10 to 35 fermions held together by gravity

N identical fermions move in the three-dimensional continuum at zero total momentum, with H = Σpᵢ²/2m + Σv(rᵢⱼ) over all pairs and v(r) = −1/r. Units are ħ = m = 1. They have four spin states. Bound the bottom E of the spectrum when these hold 4 + 4 + 1 + 1, 3 + 3 + 3 + 2, 7 + 5 + 3 + 3 or 11 + 10 + 9 + 5 particles.

Bounds are rounded outwards (lower ones down, upper ones up), with each boson energy in the summary rounded up. Gaps come from the printed numbers.

Pairs. At zero total momentum H is the sum over pairs of ap² + v with a = 2/N (Hall–Post), so an even pair is above that operator's lowest even level, and an odd pair above its lowest odd one (0 if there is none). Even pairs outnumber odd ones by at most Σ(column − row) over the Young diagram whose columns are the spin populations.
Stars. H is also half the sum, over each choice of a central particle, of the others moving independently around it in ap² + v with a = 1/(N − 1) (Lévy-Leblond). They must fill its levels by Pauli's rule. Let Fₙ be the sum of the lowest n states; labels such as 1p count the levels within a partial wave. A spin state with n particles then contributes [(N − n)Fₙ + nFₙ₋₁]/2.
Upper bounds come from determinants of oscillator orbitals, the lowest being exp(−r²/2s), filled in the order x, y, z, xx, xy, xz, yy, …. With Q quanta, their internal kinetic energy is (Q + (3/2)(N − 1))/2s, and their potential energy is a sum of Talmi integrals Iₖ, the means of v in the densities r²ᵏ exp(−r²/2s). As v is concave in r², any tangent α + λr² lies above it, and that solvable problem bounds E from the same side (envelope theory).

N = 4 + 4 + 1 + 1. At a = 1/5 the even and odd levels are −5/4 and −5/16. The diagram gives −3, so at least 24 of the 45 pairs are odd, and E ≥ 21 × (−5/4) + 24 × (−5/16) ≥ −33.75. At a = 1/9 the lowest states are at or above −9/4 (1s) and −9/16 (2s, 1p ×3), so E ≥ 6 F₄ + 4 F₃ + 9 F₁ = 6 × (−63/16) + 4 × (−27/8) + 9 × (−9/4) ≥ −57.38. The determinant has Q = 6 and ⟨H⟩ = 9.75/s + (75/4)I₀ + (45/2)I₁ + (15/4)I₂. At s = 0.467, I₀, I₁, … ≈ −1.1676, −0.77838, −0.62270, so ⟨H⟩ ≈ 20.88 − 41.74 and E ≤ −20.86. The tangent at r = 1.88 has α ≈ −0.7979 and λ ≈ 0.07525, so E ≤ 45α + 19.5√(20λ) ≤ −11.98.

N = 3 + 3 + 3 + 2. At a = 2/11 the even and odd levels are −11/8 and −11/32. The diagram gives 5, so at least 25 of the 55 pairs are odd, and E ≥ 30 × (−11/8) + 25 × (−11/32) ≥ −49.85. At a = 1/10 the lowest states are at or above −5/2 (1s) and −5/8 (2s, 1p ×3), so E ≥ 12 F₃ + 9 F₂ + F₁ = 12 × (−15/4) + 9 × (−25/8) + 1 × (−5/2) ≥ −75.63. The determinant has Q = 7 and ⟨H⟩ = 11/s + (51/2)I₀ + (41/2)I₁ + 9I₂. At s = 0.393, I₀, I₁, … ≈ −1.27275, −0.848501, −0.678801, so ⟨H⟩ ≈ 27.990 − 55.959 and E ≤ −27.96. The tangent at r = 1.76 has α ≈ −0.8523 and λ ≈ 0.09171, so E ≤ 55α + 22√(22λ) ≤ −15.62.

N = 7 + 5 + 3 + 3. At a = 1/9 the even and odd levels are −9/4 and −9/16. The diagram gives −17, so at least 85 of the 153 pairs are odd, and E ≥ 68 × (−9/4) + 85 × (−9/16) ≥ −200.9. At a = 1/17 the lowest states are at or above −17/4 (1s), −17/16 (2s, 1p ×3) and −17/36 (3s, 2p ×3), so E ≥ 5.5 F₇ + 3.5 F₆ + 6.5 F₅ + 2.5 F₄ + 15 F₃ + 3 F₂ = 5.5 × (−85/9) + 3.5 × (−323/36) + 6.5 × (−17/2) + 2.5 × (−119/16) + 15 × (−51/8) + 3 × (−85/16) ≥ −268.8. The determinant has Q = 18 and ⟨H⟩ = 21.75/s + (3197/64)I₀ + (1113/16)I₁ + (339/32)I₂ + (325/16)I₃ + (165/64)I₄. At s = 0.236, I₀, I₁, … ≈ −1.6424, −1.0949, −0.87596, −0.75082, −0.66740, so ⟨H⟩ ≈ 92.2 − 184.5 and E ≤ −92.3. The tangent at r = 1.45 has α ≈ −1.034 and λ ≈ 0.1640, so E ≤ 153α + 43.5√(36λ) ≤ −52.5.

N = 11 + 10 + 9 + 5. At a = 2/35 the even and odd levels are −35/8 and −35/32. The diagram gives −103, so at least 349 of the 595 pairs are odd, and E ≥ 246 × (−35/8) + 349 × (−35/32) ≥ −1458. At a = 1/34 the lowest states are at or above −17/2 (1s), −17/8 (2s, 1p ×3) and −17/18 (3s, 2p ×3, 1d ×5), so E ≥ 12 F₁₁ + 18 F₁₀ + 18 F₉ + 4.5 F₈ + 15 F₅ + 2.5 F₄ = 12 × (−68/3) + 18 × (−391/18) + 18 × (−187/9) + 4.5 × (−119/6) + 15 × (−17) + 2.5 × (−119/8) ≥ −1419. The determinant has Q = 51 and ⟨H⟩ = 51/s + (4539/32)I₀ + 255I₁ + (105/8)I₂ + (2347/16)I₃ + (657/32)I₄ + (285/16)I₅. At s = 0.102, I₀, I₁, … ≈ −2.498, −1.666, −1.332, −1.142, −1.015, −0.9229, so ⟨H⟩ ≈ 500 − 1001 and E ≤ −501. The tangent at r = 1.03 has α ≈ −1.456 and λ ≈ 0.4576, so E ≤ 595α + 102√(70λ) ≤ −289.

Summary. The first bound puts every pair in the even level. The gap is between the best lower bound and the upper one, relative to the size of the lower bound.
N | no Pauli rule | parity | stars | upper bound | gap
4 + 4 + 1 + 1 | −56.25 | −33.75 | −57.38 | −20.86 | 38% (parity)
3 + 3 + 3 + 2 | −75.63 | −49.85 | −75.63 | −27.96 | 44% (parity)
7 + 5 + 3 + 3 | −344.3 | −200.9 | −268.8 | −92.3 | 54% (parity)
11 + 10 + 9 + 5 | −2604 | −1458 | −1419 | −501 | 65% (stars)
Subtracting the energy of a Gaussian state of as many bosons proves that antisymmetry costs at least −33.75 + 47.74 = 13.99 for N = 10, −49.85 + 64.19 = 14.34 for N = 11, −200.9 + 292.2 = 91.3 for N = 18 and −1419 + 2209 = 790 for N = 35.